Raising a lower bound for paired electrons, a few operators at a time: two C–C π bonds and one C–H σ bond of the molecule C#C[As](N)N

The molecule C₂H₅AsN₂ (SMILES C#C[As](N)N, with its heavy atoms numbered from the left). Bond lengths in Å: C1–C2 1.20; C1–H6 1.05. We keep 6 electrons in 6 localized RHF/def2-SVP orbitals, and freeze the other 58. Filled in the mean field: 1 = σ(C1–H6), 2 = π(C1–C2), 3 = π′(C1–C2). Empty: 4 = π*(C1–C2), 5 = π*′(C1–C2), 6 = σ*(C1–H6).

We keep only the states in which every orbital is empty or holds a pair (seniority zero), so that each orbital is a pseudospin. Let b_p remove the pair from orbital p, and n_p = b_p†b_p. Operators on different orbitals commute, b_p b_p = 0 and b_p b_p† = 1 − n_p. Then H = Σ ε_p n_p + Σ_(p<q) [V_pq n_p n_q + K_pq (b_p†b_q + b_q†b_p)], where ε is the energy of a pair, V the repulsion of two pairs and K the exchange integral. It is defined by these rounded values, in millihartree, and any others are zero.
ε1 = −5095, ε2 = −4428, ε3 = −4442, ε4 = −3854, ε5 = −3826, ε6 = −3147
V12 = 1436, V13 = 1451, V14 = 1586, V15 = 1568, V16 = 2352, V23 = 1696, V24 = 1659, V25 = 1757, V26 = 1410, V34 = 1764, V35 = 1658, V36 = 1425, V45 = 1873, V46 = 1558, V56 = 1540
K12 = 18, K13 = 19, K14 = 34, K15 = 33, K16 = 155, K23 = 19, K24 = 134, K25 = 14, K26 = 12, K34 = 14, K35 = 134, K36 = 12, K45 = 21, K46 = 23, K56 = 22

E₀ is the lowest energy of this H for 3 pairs. Leaving out states can only raise the energy, so a lower bound for this H is not one for the whole active space. ⟨H⟩ is linear in the moments, the expectation values of normal-ordered products. As H is real, we can take the state to be real, so that a product and its adjoint have the same moment. Minimizing ⟨H⟩ over all values of the moments that meet a chosen set of necessary conditions is a semidefinite program, and gives a lower bound (the moment or sum-of-squares hierarchy, or bootstrap).

The conditions that we impose are:
- Products of occupations have the moments of some probability distribution over determinants with 3 pairs. Any other moment has the box bounds ±0.5.
- The square O†O has ⟨O†O⟩ ≥ 0 for every real combination O of the operators in a chosen basis, so that their moment matrix ⟨A†B⟩ is positive semidefinite. The basis can hold products of b, b† and n on up to two orbitals. The matrix has a block for each change in the number of pairs: b (with nb), b† (with nb†), b†b (with 1, n and nn), bb and b†b†. A moment enters the program when it first appears in H or in a condition, so a larger basis can bring new unknowns. So we test a candidate on the known part of its matrix, leaving out the operators whose products with it are new moments.

This H is small enough to diagonalize, so we do that first. To make a trial state, we take the main kets of the exact lowest state, and optimize and round their amplitudes. This trial state, which we don't normalize, gives an upper bound. Its kets list the orbitals that hold a pair.
ψ = 200|1 2 3⟩ − 33|1 3 4⟩ − 33|1 2 5⟩ − 16|2 3 6⟩ + 5|1 4 5⟩ − 3|2 3 4⟩ − 3|2 3 5⟩ + 3|3 4 6⟩ + 3|2 5 6⟩ − 2|1 2 4⟩ − 2|1 3 5⟩
Its energy is U ≈ −9439.560, and its correlation energy, counted from its first ket, is 58. The orbitals hold 1.99, 1.95, 1.95, 0.05, 0.05 and 0.01 electrons. By the gap we mean U minus the lower bound, and by a gain or loss a rise or fall of the lower bound. We also use E₀ to judge our progress and decide when to stop.

We start with these operators in the basis:
Block b†: b1†, b2†, b3†, b4†, b5†, b6†
The bound is then −9497.1.

At each step we look for single operators or small groups that would rule out the current minimizer, and shortlist them, mainly by cheap estimates that use ψ. We try each candidate by solving again, and keep the one that raises the bound most per operator. Those that we show or work through are picked afterwards: the winner, and a sample that favours large gains and violations. Choices are made before rounding, and ties or very near ties are broken arbitrarily. Gains, losses and computed bounds follow from the rounded gaps, so a very small gain or loss shows as zero. Moments, matrix entries, weights and other diagnostics are each rounded from unrounded values, so they can disagree in the last digits, or show as zero when small. Numbers are computed in floating point unless they are called proved. Proved bounds are rounded outwards, and the windows between them come from the printed numbers, as do percentages. By the minimizer we mean the optimal moments, taken near their analytic centre if they aren't unique.

The dual solution is a certificate: it writes ⟨H⟩ as the bound plus nonnegative terms, such as weighted squares. A term's slack is its value in ψ, so the slacks add up to the gap and show where the bound, or ψ, falls short. In a tight certificate, an operator's square can therefore have a large weight only if the operator nearly annihilates ψ. A certificate's split into squares isn't unique, so squares that we quote in different places can come from different splits.

Step 1. The gap is 57.5. We try 21 candidates, and show 9.
Terms with most slack, taking at most one from each block: the square of b5† + b4† + 0.94 b6† + 0.52 b3† + … with weight 20 has 48.
(a) The minimizer has ⟨b5†b6⟩ = −0.5 (0.00 in ψ; coefficient 44 in ⟨H⟩, counting every term with this moment), ⟨n5⟩ = 0.03, ⟨n6⟩ = 0 and ⟨n5n6⟩ = 0. For O = n5b6† + n6b5†,
⟨O†O⟩ = [⟨n5⟩ − ⟨n5n6⟩] + [⟨n6⟩ − ⟨n5n6⟩] + 2⟨b5†b6⟩ = 0.03 + 0.00 − 1.00 = −0.97, against 0.04 in ψ.
Adding n5b6† and n6b5† would bring in 8 new moments. They gain 16.0, and separately they gain 9.7 and 14.1.
(b) The minimizer has ⟨b4†b6⟩ = −0.5 (0.00 in ψ; coefficient 46 in ⟨H⟩), ⟨n4⟩ = 0.03 and ⟨n4n6⟩ = 0. For O = n4 + b4†b6,
⟨O†O⟩ = ⟨n4⟩ + [⟨n6⟩ − ⟨n4n6⟩] + 2⟨b4†b6⟩ = 0.03 + 0.00 − 1.00 = −0.97, against 0.04 in ψ.
Adding n4 and b4†b6 gains 16.9.
(c) The minimizer has ⟨b4†b5⟩ = −0.47 (0.00 in ψ; coefficient 42 in ⟨H⟩). For O = b4 + b5 + b6,
⟨O†O⟩ = ⟨n4⟩ + ⟨n5⟩ + ⟨n6⟩ + 2⟨b4†b5⟩ + 2⟨b4†b6⟩ + 2⟨b5†b6⟩ = 0.03 + 0.03 + 0.00 − 0.94 − 1.00 − 1.00 = −2.88, against 0.07 in ψ.
Adding b4, b5 and b6 gains 48.8.
Gains from other candidates: b6†b4 and n6 → 16.9; n4b5† → 8.8; n5b4† → 9.0; n6b4† → 14.8; n5b6† → 9.7; n6b5† → 14.1.
We keep b4, b5 and b6.

If a square averages to −v at the minimizer, forcing it up to zero should raise the bound by about kv²/2, where k is its stiffness. A new operator often gains more than that, since it allows other squares too. One extra solve gives the stiffness of every square: 1/k = gᵀ(∇²Φ)⁻¹g, where g is the gradient of that average with respect to the independent moments, and Φ = −μ Σ log det is the interior-point solver's barrier, summed over the blocks and scalar inequalities, at the central path's point with μ = gap/200. These estimates can be a poor guide, so we leave them out of a step's table, or its set of worked examples, if that has an estimate far above the gap.

Step 2. The gap is 8.68. We try 19 candidates, and show 7.
Slack in each block or other part of the certificate, leaving out any that rounds to zero: determinants 5.4, b 1.8, b† 1.5.
Terms with most slack: 105⟨n1n2n5⟩ has 2.7; 99⟨n1n3n4⟩ has 2.5.
The off-diagonal moments that lower the minimizer's energy most, relative to ψ, are ⟨b3†b5⟩ = −0.184 (−0.160 in ψ; coefficient 268 in ⟨H⟩), ⟨b2†b4⟩ = −0.180 (−0.160 in ψ; coefficient 268 in ⟨H⟩) and ⟨b1†b6⟩ = −0.086 (−0.080 in ψ; coefficient 310 in ⟨H⟩).
The minimizer has ⟨b4†b5⟩ = −0.039 (0.00 in ψ; coefficient 42 in ⟨H⟩), ⟨n3⟩ = 0.96, ⟨n4⟩ = 0.04, ⟨n5⟩ = 0.034, ⟨b3†b4⟩ = −0.01 and ⟨b3†b5⟩ = −0.18. For O = b5 + 0.6 b4 + 0.2 b3,
⟨O†O⟩ = ⟨n5⟩ + 0.36⟨n4⟩ + 0.04⟨n3⟩ + 1.2⟨b4†b5⟩ + 0.4⟨b3†b5⟩ + 0.24⟨b3†b4⟩ = 0.034 + 0.014 + 0.038 − 0.047 − 0.072 − 0.002 = −0.035, against 0.013 in ψ.
Adding b3 would give the enlarged matrix the lowest eigenvalue −0.024, whose eigenvector's square has stiffness 5400, which suggests a gain of 1.6. It gains 0.91.
Other candidates:
add | lowest eigenvector of the enlarged matrix | eigenvalue −v | eigenvector's square in ψ | k | kv²/2 | gain
1, b2†b4 | b2†b4 + 0.2 | −0.032 | 0.0009 | 11000 | 5.6 | 2.83
1, b3†b5 | b3†b5 + 0.2 | −0.033 | 0.0010 | 11000 | 6.0 | 3.28
n3, b3†b5 | b3†b5 + 0.2 n3 | −0.034 | 0.0004 | 9700 | 5.6 | 3.37
b1 | b6 + 0.2 b4 + 0.2 b5 + 0.09 b1 | −0.0079 | 0.0018 | 54000 | 1.7 | 0.94
n4b2† | 0.8 n4b2† + 0.5 b2† + 0.2 b4† | −0.052 | 0.0004 | 4500 | 6.1 | 3.03
n5b3† | 0.8 n5b3† + 0.5 b3† + 0.2 b5† | −0.053 | 0.0005 | 4400 | 6.2 | 3.49
We keep n5b3†. To see why n5b3† and b5† go together, note that n5b3†|1 2 5⟩ = b5†|1 2 3⟩. These kets have amplitudes −33 and 200 in ψ, so they cancel in n5b3† + 0.17 b5†. Its square averages to 0.00005 in ψ, against 0.026 for n5b3† alone. The new certificate has n5b3† in the square of n5b3† + 0.16 b5†, with weight 138, and its cross terms with n5b3† supply 45 of the coefficient 268 of ⟨b3†b5⟩ in ⟨H⟩.

Step 3. The gap is 5.19. We try 27 candidates, and show 7.
Slack by part: determinants 1.8, b 2.4, b† 1.0.
Terms with most slack: 66⟨n1n3n4⟩ has 1.7; the square of b6 + 0.64 b4 + 0.31 b5 with weight 72 has 1.7.
The minimizer has ⟨n4⟩ = 0.008 (0.027 in ψ), ⟨b2†b4⟩ = −0.186 (−0.160 in ψ; coefficient 268 in ⟨H⟩) and ⟨n2⟩ = 0.96. For O = b4 + 0.2 b2,
⟨O†O⟩ = ⟨n4⟩ + 0.04⟨n2⟩ + 0.4⟨b2†b4⟩ = 0.008 + 0.038 − 0.074 = −0.028, against 0.0015 in ψ.
Adding b2 would give eigenvalue −0.033 and stiffness 9400, so we expect 5.1. It gains 2.84.
Other candidates:
add | eigenvector | −v | in ψ | k | kv²/2 | gain
n1, b1†b6 | b1†b6 + 0.09 n1 | −0.0075 | 0.00007 | 52000 | 1.5 | 0.70
b6†b1, n6 | n6 + 0.09 b6†b1 | −0.0075 | 0.00007 | 52000 | 1.5 | 0.70
b1 | b6 + 0.2 b4 + 0.1 b5 + 0.09 b1 | −0.0082 | 0.0018 | 85000 | 2.9 | 1.37
n4b2† | 0.8 n4b2† + 0.5 b2† + 0.2 b4† | −0.053 | 0.0004 | 4400 | 6.2 | 2.62
n4b5†, n5b4† | 0.9 n4b5† + 0.3 n5b4† + … | −0.0081 | 0.029 | 5900 | 0.19 | 0.06
b2†b5†, b3†b5† | 0.7 b2†b5† − 0.7 b3†b5† | −0.0028 | 0.012 | 18000 | 0.07 | 0.03
We keep b2. Note that b4|1 3 4⟩ = b2|1 2 3⟩. These kets have amplitudes −33 and 200 in ψ, so they cancel in b4 + 0.17 b2. Its square averages to 0.00036 in ψ, against 0.027 for b4 alone. The new certificate has b2 in the square of b4 + 0.3 b6 + 0.18 b5 + 0.17 b2, with weight 97, and its cross terms with b2 supply 10 of the coefficient 24 of ⟨b2†b6⟩ in ⟨H⟩.

Step 4. The gap is 2.353. We try 20 candidates, and show 10.
Terms with most slack: the square of b6 + 0.21 b4 + 0.1 b5 + 0.04 b2 with weight 210 has 1.6; the square of b1† + 0.51 b3† + 0.26 b2† + 0.11 b5† + … with weight 923 has 0.5.
(a) The minimizer has ⟨n6⟩ = 0.000 (0.006 in ψ), ⟨b1†b6⟩ = −0.091 (−0.080 in ψ; coefficient 310 in ⟨H⟩) and ⟨n1n6⟩ = 0. For O = n6b1† + 0.1 b6†,
⟨O†O⟩ = [⟨n6⟩ − ⟨n1n6⟩] + 0.01[1 − ⟨n6⟩] + 0.2⟨b1†b6⟩ = 0.0000 + 0.0100 − 0.0182 = −0.0082, against 0.00039 in ψ.
Adding n6b1† would bring in 5 new moments, and give eigenvalue −0.013 and stiffness 30000, so we expect 2.5, except that a gain can't exceed the gap. It gains 1.195.
(b) The minimizer has ⟨n1⟩ = 0.99. For O = b6 + 0.1 b1,
⟨O†O⟩ = ⟨n6⟩ + 0.01⟨n1⟩ + 0.2⟨b1†b6⟩ = 0.0000 + 0.0099 − 0.0182 = −0.0083, against 0.00039 in ψ.
Adding b1 would give eigenvalue −0.0088 and stiffness 89000, so we expect 3.4, except that a gain can't exceed the gap. It gains 1.724.
Gains from other candidates: the constant and b1†b6 → 1.187; the constant and b2†b4 → 0.402; n1 and b1†b6 → 1.196; n2 and b2†b4 → 0.451; b5†b3, n5 and b5†b6 → 0.051; b6†b1 and n6 → 1.196; n4b2† → 0.468; b1†b5† and b3†b5† → 0.031.
We keep b1. Note that b6|2 3 6⟩ = b1|1 2 3⟩. These kets have amplitudes −16 and 200 in ψ, so they cancel in b6 + 0.08 b1. Its square averages to 0.000011 in ψ, against 0.0064 for b6 alone. The new certificate has b1 in the square of b6 + 0.19 b4 + 0.1 b5 + 0.09 b1 + …, with weight 209.

Step 5. The gap is 0.629. We try 13 candidates, and show 3.
Slack by part: determinants 0.07, b 0.18, b† 0.38.
(a) The minimizer has ⟨b1†b3⟩ = 0.0043 (0.0025 in ψ; coefficient 38 in ⟨H⟩) and ⟨n1n5⟩ = 0.0229 (0.0263 in ψ). For A = b3†b5† and B = b1†b5†,
⟨A†A⟩ = 1 − ⟨n3⟩ − ⟨n5⟩ + ⟨n3n5⟩ = 0.00058
⟨A†B⟩ = ⟨b1†b3⟩ − ⟨n5b1†b3⟩ = 0.00164, ⟨B†B⟩ = 1 − ⟨n1⟩ − ⟨n5⟩ + ⟨n1n5⟩ = 0.0034
So O = A − 0.5B has ⟨O†O⟩ = −0.00021, against 0.0016 in ψ.
Adding b1†b5† and b3†b5† would give eigenvalue −0.00017 and stiffness 27000, so we expect less than 0.001. They gain 0.000.
(b) The minimizer has ⟨b4†b5⟩ = −0.0023 (0.003 in ψ; coefficient 42 in ⟨H⟩), ⟨n2⟩ = 0.97, ⟨n3⟩ = 0.97, ⟨n4⟩ = 0.0269, ⟨n5⟩ = 0.0264, ⟨b2†b3⟩ = 0.00, ⟨b2†b4⟩ = −0.159, ⟨b2†b5⟩ = −0.010, ⟨b3†b4⟩ = −0.017 and ⟨b3†b5⟩ = −0.160. For O = b4 + b5 + 0.2 b2 + 0.2 b3,
⟨O†O⟩ = ⟨n4⟩ + ⟨n5⟩ + 0.04⟨n2⟩ + 0.04⟨n3⟩ + 2⟨b4†b5⟩ + 0.4⟨b2†b4⟩ + 0.4⟨b3†b4⟩ + 0.4⟨b2†b5⟩ + 0.4⟨b3†b5⟩ + 0.08⟨b2†b3⟩ = 0.1309 (diagonal) − 0.1430 (cross terms) = −0.0121, against 0.0023 in ψ.
Adding b3 would give eigenvalue −0.0078 and stiffness 12000, so we expect 0.37. It gains 0.311.
Gains from other candidates: n5b3 → 0.003.
We keep b3.

Step 6. The gap is 0.318. We try 12 candidates, and show 8.
(a) The minimizer has ⟨n4⟩ = 0.02640 (0.02673 in ψ) and ⟨n2n4⟩ = 0.00057 (0.00031 in ψ). For A = n4b2† and B = b4†,
⟨A†A⟩ = ⟨n4⟩ − ⟨n2n4⟩ = 0.02583
⟨A†B⟩ = ⟨b2†b4⟩ = −0.15924, ⟨B†B⟩ = 1 − ⟨n4⟩ = 0.974
So O = A + 0.16B has ⟨O†O⟩ = −0.00019, against 0.000043 in ψ.
Adding n4b2† would bring in 5 new moments, and give eigenvalue −0.00030 and stiffness 570000, so we expect 0.026. It gains 0.017.
(b) The minimizer has ⟨n4⟩ = 0.02640 (0.02673 in ψ) and ⟨n2n4⟩ = 0.00057 (0.00031 in ψ). For A = b2†b4 and B = n2,
⟨A†A⟩ = ⟨n4⟩ − ⟨n2n4⟩ = 0.02583
⟨A†B⟩ = ⟨b2†b4⟩ = −0.15924, ⟨B†B⟩ = ⟨n2⟩ = 0.974
So O = A + 0.16B has ⟨O†O⟩ = −0.00019, against 0.000049 in ψ.
Adding n2 and b2†b4 would give eigenvalue −0.00021 and stiffness 1400000, so we expect 0.031. They gain 0.017.
(c) The minimizer has ⟨n4⟩ = 0.02640 (0.02673 in ψ), ⟨n2n4⟩ = 0.00057 (0.00031 in ψ), ⟨n2⟩ = 0.9738 and ⟨b2†b4⟩ = −0.15924. For O = b4 − 0.8 n2b4 + 0.16 b2,
⟨O†O⟩ = ⟨n4⟩ + 0.64⟨n2n4⟩ + 0.0256⟨n2⟩ − 1.6⟨n2n4⟩ + 0.32⟨b2†b4⟩ = 0.026400 + 0.000365 + 0.024929 − 0.000912 − 0.050957 = −0.000175, against 0.000061 in ψ.
Adding n2b4 would bring in 4 new moments, and give eigenvalue −0.00012 and stiffness 4200000, so we expect 0.030. It gains 0.017.
Gains from other candidates: n3, b3†b4 and n3n5 → 0.000; n5b3 → 0.011; n3b1† → 0.000; n5b1† → 0.000; b1†b5† and b3†b5† → 0.000.
We keep n4b2†. Note that n4b2†|1 3 4⟩ = b4†|1 2 3⟩. These kets have amplitudes −33 and 200 in ψ, so they cancel in n4b2† + 0.17 b4†. Its square averages to 0.00005 in ψ, against 0.026 for n4b2† alone. The new certificate has n4b2† in the square of n4b2† + 0.16 b4†, with weight 90.

Step 7. The gap is 0.301. We try 17 candidates, and show 9.
Terms with most slack: the square of b3† + 0.99 b2† + 0.82 b1† + 0.19 b5† + … with weight 319 has 0.15.
Off the diagonal, the energy is lowered most by ⟨b3†b6⟩ = −0.009 (0.000 in ψ; coefficient 24 in ⟨H⟩), ⟨b2†b6⟩ = −0.009 (0.000 in ψ; coefficient 24 in ⟨H⟩) and ⟨b1†b4⟩ = −0.0161 (−0.0141 in ψ; coefficient 68 in ⟨H⟩).
add | eigenvector | −v | in ψ | k | kv²/2 | gain
b4†b2, n4, b4†b6 | 0.9 n4 − 0.4 b4†b6 + 0.1 b4†b2 | −0.00022 | 0.00039 | 11000 | <0.001 | 0.000
n4b2 | 0.6 b5 + 0.5 n4b2 + 0.5 b6 − 0.2 b4 + … | −0.00022 | 0.00014 | 2200 | <0.001 | 0.013
n4b6 | 0.9 b4 − 0.3 b6 + 0.3 n4b6 + 0.1 b2 | −0.00019 | 0.00032 | 16000 | <0.001 | 0.000
n5b3 | 0.6 b4 + 0.5 n5b3 + 0.5 b6 − 0.2 b5 + … | −0.00023 | 0.00015 | 2900 | <0.001 | 0.012
n5b6 | 0.9 b5 + 0.3 n5b6 − 0.3 b6 + 0.1 b3 | −0.00017 | 0.00031 | 18000 | <0.001 | 0.000
n2b1† | 0.7 b2† − 0.7 n4b2† − 0.2 n2b1† | −0.000017 | 0.00022 | 250000 | <0.001 | 0.000
n5b2† | 0.6 b2† − 0.6 n4b2† − 0.5 b3† − 0.2 n5b2† + … | −0.0000082 | 0.000015 | 670000 | <0.001 | 0.001
n5b2†, n4b3† | 0.5 b2† − 0.5 b3† − 0.5 n4b2† + 0.5 n5b3† + … | −0.000018 | 0.000045 | 1400000 | <0.001 | 0.003
b1†b5†, b3†b5† | b3†b5† − 0.2 b1†b5† | −0.000034 | 0.00042 | 72000 | <0.001 | 0.000
We keep n4b2.

Step 8. The gap is 0.288. We try 17 candidates, and show 10.
Slack by part: determinants 0.049, b 0.066, b† 0.173.
(a) The minimizer has ⟨n5⟩ = 0.0263 (0.0267 in ψ). For A = b2†b5, B = n2n4 and C = n2,
⟨A†A⟩ = ⟨n5⟩ − ⟨n2n5⟩ = 0.00033
⟨A†B⟩ = ⟨n4b2†b5⟩ = −0.000363, ⟨B†B⟩ = ⟨n2n4⟩ = 0.00038
⟨A†C⟩ = ⟨b2†b5⟩ = −0.0103, ⟨B†C⟩ = ⟨n2n4⟩ = 0.0004, ⟨C†C⟩ = ⟨n2⟩ = 0.97
So O = A + 0.8B + 0.01C has ⟨O†O⟩ = −0.00011, against 0.00041 in ψ.
Adding n2, b2†b5 and n2n4 would give eigenvalue −0.000069 and stiffness 650000, so we expect 0.002. They gain 0.002.
(b) The minimizer has ⟨n5⟩ = 0.02625 (0.0267 in ψ), ⟨n2⟩ = 0.97, ⟨n2n4⟩ = 0.00038, ⟨n2n5⟩ = 0.025927, ⟨b2†b5⟩ = −0.0103 and ⟨n4b2†b5⟩ = −0.000363. For O = b5 − n2b5 + 0.8 n4b2 + 0.01 b2,
⟨O†O⟩ = ⟨n5⟩ + ⟨n2n5⟩ + 0.64⟨n2n4⟩ + 0.0001⟨n2⟩ − 2⟨n2n5⟩ + 1.6⟨n4b2†b5⟩ + 0.02⟨b2†b5⟩ + 0.016⟨n2n4⟩ = 0.052517 (diagonal) − 0.052635 (cross terms) = −0.000118, against 0.00041 in ψ.
Adding n2b5 would bring in 4 new moments, and give eigenvalue −0.000043 and stiffness 1700000, so we expect 0.002. It gains 0.002.
Gains from other candidates: the constant, b2†b5 and n2n4 → 0.002; n2b5 and n4b5 → 0.002; n5b3 → 0.021; n5b6 → 0.000; n2b1† → 0.000; n5b1† → 0.000; n4b3† → 0.001; b1†b5† and b3†b5† → 0.000.
We keep n5b3.

Step 9. The gap is 0.267. We try 22 candidates, and show 5.
Gains from some candidates: n2b5 → 0.000; n5b6 → 0.000; n3b1† → 0.000; n5b2† → 0.003; b1†b4† and b2†b4† → 0.000.
A larger group can help where its members can't. So when progress is slow, we may also add many of a block's operators at once, and repeatedly drop those that the certificate needs least. Of the groups along the way that are small enough for one step (never over 14) and keep over 15% of the gain that the pruning starts with, we take the one that gains most per operator. Blocks that lack fewer than four operators are left out. A dash means that the operators added gain too little to be worth pruning, or that pruning left no such group. In block b†b the pruning starts from only 40 of the missing operators.
block | missing operators | gain from all | group left by pruning | its gain | per operator
b†b | 52 | 0.135 | b1†b4, b1†b6, b3†b1, b3†b4, b4†b1, b4†b3, b4†b6, b6†b4, n1n4, n1n6, n3n4, n3n5 | 0.025 | 0.0021
b | 28 | 0.134 | n2b3, n2b5, n2b6, n3b5, n4b3, n4b5, n4b6, n5b6 | 0.062 | 0.0078
b† | 28 | 0.135 | n2b1†, n3b1†, n4b1†, n5b1†, n2b4†, n2b5†, n3b4†, n3b5†, n4b5†, n5b4† | 0.078 | 0.0078
bb | 15 | 0.000 | – | – | –
b†b† | 15 | 0.001 | – | – | –
We keep n2b1†, n3b1†, n4b1†, n5b1†, n2b4†, n2b5†, n3b4†, n3b5†, n4b5† and n5b4†.

With 20 operators added, the bound is −9439.749 and the gap is 0.189. We stop here, because little is left to gain in this way.

Gains from completing one block: b†b → 0.057; b → 0.057; b† → 0.057; bb → 0.049; b†b† → 0.046.
Putting every allowed operator into the basis would leave a gap of 0.132.

To see which of the first 8 choices still matter, we take each out of the final basis in turn:
operators | gain when added | loss if removed now
b4, b5, b6 | 48.8 | 36.9
n5b3† | 3.49 | 0.007
b2 | 2.84 | 0.321
b1 | 1.724 | 1.070
b3 | 0.311 | 0.321
n4b2† | 0.017 | 0.007
n4b2 | 0.013 | 0.001
n5b3 | 0.021 | 0.001

The sum-of-squares certificate for the conditions that we chose, rounded to rational numbers and verified in exact arithmetic, proves E₀ ≥ −9439.750. These are some of its main squares:
weight | operator | slack
4942 | b1† − 0.43 n2b1† − 0.43 n5b1† − 0.43 n3b1† + … | 0.006
1201 | b6 + 0.08 b1 + … | 0.038
573 | b2† + 0.29 n2b4† + 0.16 n4b2† − 0.09 b4† + … | 0.034
570 | b3† + 0.32 n3b5† + 0.16 n5b3† − 0.13 b5† + … | 0.034
232 | b4† − 0.83 n2b4† − 0.27 b5† + 0.23 n4b1† + … | 0.001
180 | b5† − 0.88 n3b5† + 0.24 n5b1† + 0.21 n3b1† + … | 0.001
Note that b2†|1 3 4⟩ = n2b4†|1 2 3⟩. These kets have amplitudes −33 and 200 in ψ, so they cancel in b2† + 0.17 n2b4†. Its square averages to 0.00014 in ψ, against 0.027 for b2† alone.

With the trial state, we have proved −9439.750 ≤ E₀ ≤ −9439.559, a window of 0.191, or 0.33% of ψ's correlation energy. Our earlier diagonalization gave E₀ ≈ −9439.692, so the lower bound is off by 0.058 and the upper by 0.133.